The vertical singlet–triplet gap of NH₂BHNHBH₂, by partitioning

B₂H₆N₂ is the planar all-trans zigzag NH₂–BH–NH–BH₂, numbered 1 to 4 in that order. Its chain bonds lie in the yz plane at ±30° to +y, with the even atoms towards +z, and all its angles are 120°. It has N1–B2 = 1.41, B2–N3 = 1.45, N3–B4 = 1.41, N–H = 1.01 and B–H = 1.19 Å. Ĥ is the Coulomb Hamiltonian of 4 π electrons (26 more are frozen) in 4 orbitals: π₁² π₂² of Hartree–Fock (RHF) in cc-pVDZ, and the 2 virtual π combinations closest to the STO-3G space. Its rounded integrals define a finite-basis problem, not the continuum one. Energies are in mEh, with totals counted from E(RHF) = −161.883 Eh. The Fock levels are π₁ −473 (44% on N3), π₂ −398 (57% on N1), π₃ 255 (65% on B4) and π₄ 366 (53% on B2). Percentages are uncertified weights of orbitals on atoms and, below, of vectors in excitations i → a of the RHF determinant (only the largest are listed). The active orbitals are then relaxed to minimize the mean energy of the two states below (CASSCF), and keep their names.

Bound G = E(triplet) − E(singlet) between the lowest states of each spin in these orbitals (labels in Cs), from growing sets of perturbatively selected configurations. Bounds are rounded outwards. Widths are taken from the printed bounds; other table entries, intermediate steps and diagnostics use unrounded values.

As an exception, the bounds on G come from the printed bounds on the two energies. The Ritz bound U is rounded up.

Each set starts from the heaviest configuration in its spin's lowest state, as found by an untimed diagonalization. The kept configurations give a Ritz bound U, with residual r. Replacing Ĥ's block among the others by anything smaller gives a lower bound, as a small Schur complement. Two choices are a flat floor q, and a scaled diagonal U + κ(D − U), with D each configuration's mean energy. The best q and κ are found from that whole block, and proved by Cholesky factorizations. For small r, the scaled bound is usually about U − e₂/κ, where e₂ = Σr²/(D − U) is the second-order correction.

The singlet (20 ¹A′ states) starts from RHF's occupations. Its largest second-order terms are 5.68 (π₁ π₂ → π₃ π₄), 5.31 (π₂² → π₄²) and 3.00 (π₁² → π₄²). With a residual norm of 146.30 and q = 307, the flat bound is 156.31 − √(150.69² + 146.30²) ≈ −53.8.
kept | ms | U | ‖r‖ | q | flat bound | e₂ | κ | scaled bound | state that limits κ
1 | 2 | 5.7 | 146 | 307 | −53.8 | 19.8 | 0.51 | −30.8 | 40% π₂ → π₃
3 | 1 | 0.7 | 139 | 336 | −59.0 | 18.6 | 0.60 | −32.5 | 40% π₁ → π₃
4 | 0.8 | −5.9 | 99.1 | 337 | −38.7 | 10.1 | 0.61 | −24.1 | 28% π₂ → π₃
5 | 0.8 | −7.0 | 101 | 398 | −36.3 | 9.70 | 0.65 | −23.4 | 51% π₁ → π₃
7 | 1 | −11.7 | 69.5 | 409 | −24.2 | 4.11 | 0.68 | −18.0 | 50% π₁ → π₃
9 | 1 | −15.0 | 34.7 | 445 | −17.8 | 1.07 | 0.74 | −16.6 | 52% π₁ → π₃
With 7 kept, the scaled bound is 1.9 under the uncertified −16.057, and the flat one 8.1. Plain U − e₂ is no bound: with 1 kept it gives −14.1, above that −16.057.

The triplet (15 ³A′ states) starts from π₂ → π₃. Left outside is a state that is 70% π₁ → π₃, too low for a useful κ. With a residual norm of 186.96 and q = 306, the flat bound is 321.21 − √(15.21² + 186.96²) ≈ 133.6.
kept | ms | U | ‖r‖ | q | flat bound | e₂ | κ | scaled bound | state that limits κ
1 | 0.5 | 336.5 | 187 | 306 | 133.6 | – | – | – | 70% π₁ → π₃
2 | 0.9 | 302.0 | 151 | 322 | 158.6 | 57.2 | 0.13 | 185.4 | 66% π₁ → π₃
3 | 0.9 | 280.2 | 153 | 448 | 185.2 | 48.1 | 0.58 | 212.5 | 26% π₂ → π₄
4 | 0.8 | 252.0 | 143 | 664 | 206.4 | 21.8 | 0.62 | 218.0 | 21% π₁ π₂ → π₄²
7 | 0.8 | 243.0 | 122 | 676 | 210.1 | 12.9 | 0.65 | 223.4 | 35% π₂² → π₃ π₄
8 | 0.8 | 238.5 | 98.1 | 677 | 216.6 | 8.70 | 0.66 | 225.2 | 34% π₂² → π₃ π₄
With 7 kept, the scaled bound is 6.1 under the uncertified 229.454, and the flat one 19. Plain U − e₂ is no bound: with 2 kept it gives 244.8, above that 229.454.

Row by row, with the better lower bound, G lies in [127.9, 367.3], [184.7, 334.5], [218.4, 304.3], [225.0, 275.4], [235.1, 261.0] and [240.2, 255.1]. The last is [6.53, 6.95] eV, with a width of 6.1% of the uncertified |G| = 245.5 mEh. In this space the singlet is lower, as row 1 is the first to show.

Varying B2–N3, with new orbitals and about 45% kept:
B2–N3 | singlet | energy | triplet | energy | G
1.30 Å | ¹A′, 98% RHF's occupations | [5.1, 7.9] | ³A′, 70% π₂ → π₃ | [253.0, 264.2] | [245.1, 259.1]
1.45 Å | ¹A′, 97% RHF's occupations | [−16.6, −15.0] | ³A′, 54% π₂ → π₃ | [225.2, 238.5] | [240.2, 255.1]
1.60 Å | ¹A′, 97% RHF's occupations | [−6.8, −4.5] | ³A′, 44% π₂ → π₃ | [227.5, 243.6] | [232.0, 250.4]
1.70 Å | ¹A′, 97% RHF's occupations | [7.9, 12.1] | ³A′, 52% π₂ → π₄ | [238.6, 253.3] | [226.5, 245.4]